Two qubits with XX coupling, and one mode with bond coupling

With Pauli matrices X, Y, Z and an untruncated oscillator a, in units of a's quantum,
H = 0.25Z₁ + 0.5Z₂ − 0.5X₁X₂ + a†a + 0.5X₁X₂(a + a†).
Bound the ground energy E from below, by sums of squares and by constraints on the ground state's moments.

Bounds are rounded outwards (lower ones down, upper ones up). Gaps and percentages come from the printed numbers, unless stated otherwise.

H is real and commutes with Z₁Z₂. A Ritz state with up to 6 quanta gives E ≤ −1.05196148, which is S ≈ 0.151 below the uncoupled level at −0.901. Dropping the square A†A with A = 0.5X₁X₂ + a leaves −0.25 + 0.25Z₁ + 0.5Z₂ − 0.5X₁X₂, so E ≥ −1.1514, a gap of 0.66 S.

Any other squares A†A may be dropped too, if what remains acts on the qubits alone. Letting A combine a, a† and qubit operators of the same symmetry gives −1.0568, closing 95% of that gap. Further terms in A, the best pair first, with the runners-up in brackets:
X₁X₂a and X₁X₂a†: −1.0536, 98% closed (in their place, the pair with Y₁Y₂a would reach about −1.0536 and that with Z₁a −1.0539).
Z₁a and Z₁a†: −1.052050, 99.9% closed (in their place, the pair with Z₂a would reach about −1.052050 and that with iX₁Y₂a −1.052050).

Pruned and rounded, such a certificate is H = R + Σ Qᵢⱼvᵢ†vⱼ, with Q positive semidefinite and given by its lower triangle:
v = (Z₂, X₁X₂, iX₁Y₂, iY₁X₂, a, a†),
Q = [0.167; 0.174, 0.434; −0.175, −0.263, 0.217; −0.075, −0.112, 0.083, 0.046; −0.07, 0.411, −0.079, −0.034, 0.968; 0.07, 0.089, −0.079, −0.034, 0, 0.032].
Expanding reproduces H's terms with oscillators, here up to adjoints:
X₁X₂a: 0.411 + 0.089 = 0.5
a†a: 0.968 + 0.032 = 1
Z₂a: −0.07 + 0.07 = 0
iX₁Y₂a: 0.079 − 0.079 = 0
iY₁X₂a: 0.034 − 0.034 = 0
What remains is R = −0.896 + 0.026(Z₁ − Z₂) − 0.15(X₁X₂ + Y₁Y₂) − 0.166Z₁Z₂, whose lowest eigenvalue gives E ≥ −1.062. This short version closes 90% of the first gap.

Allowing every A that is linear in the oscillator is the same as minimizing ⟨H⟩ over moments of degree 2 with all ⟨A†A⟩ ≥ 0, and gives −1.052050. An eigenstate also has ⟨[H, O]⟩ = 0, which that optimum violates. Of the most violated cases, these four gain most, with shares from unrounded bounds:
[H, X₁X₂a²] = −a − 2X₁X₂a² + iX₁Y₂a² + 0.5iY₁X₂a² has the mean 0.0035. Imposed alone, it closes 1.9% of what is left.
[H, Y₁Y₂a²] = Z₁Z₂a − 0.5iX₁Y₂a² − iY₁X₂a² − 2Y₁Y₂a² has the mean −0.0035. Imposed alone, it closes 1.9% of what is left.
[H, Z₂a] = −0.5iX₁Y₂ − Z₂a + iX₁Y₂a − i(X₁Y₂a² + X₁Y₂a†a) has the mean −0.0018. Imposed alone, it closes 1.5% of what is left.
[H, Z₁a] = −0.5iY₁X₂ − Z₁a + iY₁X₂a − i(Y₁X₂a² + Y₁X₂a†a) has the mean −0.0018. Imposed alone, it closes 1.5% of what is left.
A ground state has ⟨O†[H, O]⟩ ≥ 0 as well, since O cannot lower its energy. One case limits the fourth moment:
O = a²: ⟨X₁X₂a†²a + 2a†²a²⟩ ≤ 0.

In the table O runs over the products whose commutator fits the degree, and ⟨Oᵢ†[H, Oⱼ]⟩ is a positive matrix.
constraints | moments | lower bound | gap/S | time
degree 2: squares | 27 | −1.052050 | 5.9e-4 | 10 ms
and [H, O] | 27 | −1.052013 | 3.4e-4 | 10 ms
and O†[H, O] | 27 | −1.052013 | 3.4e-4 | 40 ms
degree 4: squares alone | 65 | −1.052050 | 5.9e-4 | 40 ms
and O†[H, O] for O = a² | 65 | −1.0519633 | 1.2e-5 | 30 ms
and [H, O] | 65 | −1.0519629 | 9.4e-6 | 40 ms
and O†[H, O] | 65 | −1.05196151 | 2.0e-7 | 90 ms
Squares of degree 4 alone gain nothing, as their quartic terms cannot cancel. The solver's residuals are bounded with the ground state's ‖aᵏψ‖ ≤ 0.5ᵏ, which follows from taking those powers for O. Maximizing ⟨H⟩ under the last row's constraints gives E ≤ −1.0519614 with no trial state.

With ⟨H⟩ held below the Ritz bound, the sixth row encloses these moments of the equal mixture of ground states:
moment | first row's optimum (uncertified) | proved
⟨Z₁⟩ | −0.698 | [−0.6981, −0.6980]
⟨Z₂⟩ | −0.698 | [−0.6981, −0.6980]
⟨X₁X₂⟩ | 0.670 | [0.6699, 0.6700]
⟨X₁X₂a⟩ | −0.326 | [−0.3256, −0.3255]
⟨a²⟩ | 0.163 | [0.1627, 0.1628]
⟨a†a⟩ | 0.132 | [0.1320, 0.1321]